The saturation field of a Heisenberg magnet on the infinite square lattice

Site i has spin sᵢ and spin vector Sᵢ (ħ = 1), for which its name also stands. Letters name the sites of a cell, subscripts give the cell's coordinates, and H is the sum of h over all translations. When −BΣᵢ Sᵢᶻ is added, the fully polarized state is a ground state exactly when B ≥ B*. Enclose B* for
  (a) h = a₀₀·a₁₀ + 2a₀₀·a₀₁, with all spins 1/2
  (b) h = a₀₀·a₁₀ + a₀₀·a₀₁, with all spins 1/2
  (c) h = a₀₀·a₁₀ + a₀₀·a₀₁, with all spins 3/2
  (d) h = a₀₀·a₁₀ + 3a₀₀·a₀₁, with all spins 1/2

(a) Put nᵢ = sᵢ − Sᵢᶻ ≥ 0 and let J be the couplings. Counted from the polarized state, the energy is Σ Jnᵢnⱼ + Σ (B − Σⱼ Jsⱼ)nᵢ plus the transverse exchange. With |A|² = A†A, that exchange is the cross part of W/2, where
  W = |a₀₀⁺ + a₁₀⁺|² + 2|a₀₀⁺ + a₀₁⁺|² + translates.
The rest of W is Σ κᵢSᵢ⁻Sᵢ⁺, and Sᵢ⁻Sᵢ⁺ = nᵢ(2sᵢ + 1 − nᵢ) ≤ 2sᵢnᵢ. Both W and Σ Jnᵢnⱼ are nonnegative and can be dropped. So no number of flips lowers the energy once B ≥ Σⱼ Jsⱼ + κᵢsᵢ at every site:
site | Σⱼ Jsⱼ | κᵢ | field
a | 3 | 1 + 1 + 2 + 2 = 6 | 6
So B* ≤ 6.

One magnon, made by Σ uᵢSᵢ⁻, lowers the energy if B < Σ Jsᵢsⱼ(uᵢ − uⱼ)²/Σ sᵢuᵢ². With u = (1), changing sign from cell to cell along x and y,
  B* ≥ [(3/4)·2²]/[(1/2)·1²] = 6. The bounds meet, so B* = 6.

(b) Now
  W = |a₀₀⁺ + a₁₀⁺|² + |a₀₀⁺ + a₀₁⁺|² + translates.
It is enough that B reach these fields:
site | Σⱼ Jsⱼ | κᵢ | field
a | 2 | 1 + 1 + 1 + 1 = 4 | 4
So B* ≤ 4.

With u = (1), changing sign from cell to cell along x and y,
  B* ≥ [(1/2)·2²]/[(1/2)·1²] = 4. The bounds meet, so B* = 4.

(c) Now
  W = |a₀₀⁺ + a₁₀⁺|² + |a₀₀⁺ + a₀₁⁺|² + translates.
It is enough that B reach these fields:
site | Σⱼ Jsⱼ | κᵢ | field
a | 6 | 1 + 1 + 1 + 1 = 4 | 12
So B* ≤ 12.

With u = (1), changing sign from cell to cell along x and y,
  B* ≥ [(9/2)·2²]/[(3/2)·1²] = 12. The bounds meet, so B* = 12.

(d) Now
  W = |a₀₀⁺ + a₁₀⁺|² + 3|a₀₀⁺ + a₀₁⁺|² + translates.
It is enough that B reach these fields:
site | Σⱼ Jsⱼ | κᵢ | field
a | 4 | 1 + 1 + 3 + 3 = 8 | 8
So B* ≤ 8.

With u = (1), changing sign from cell to cell along x and y,
  B* ≥ [2²]/[(1/2)·1²] = 8. The bounds meet, so B* = 8.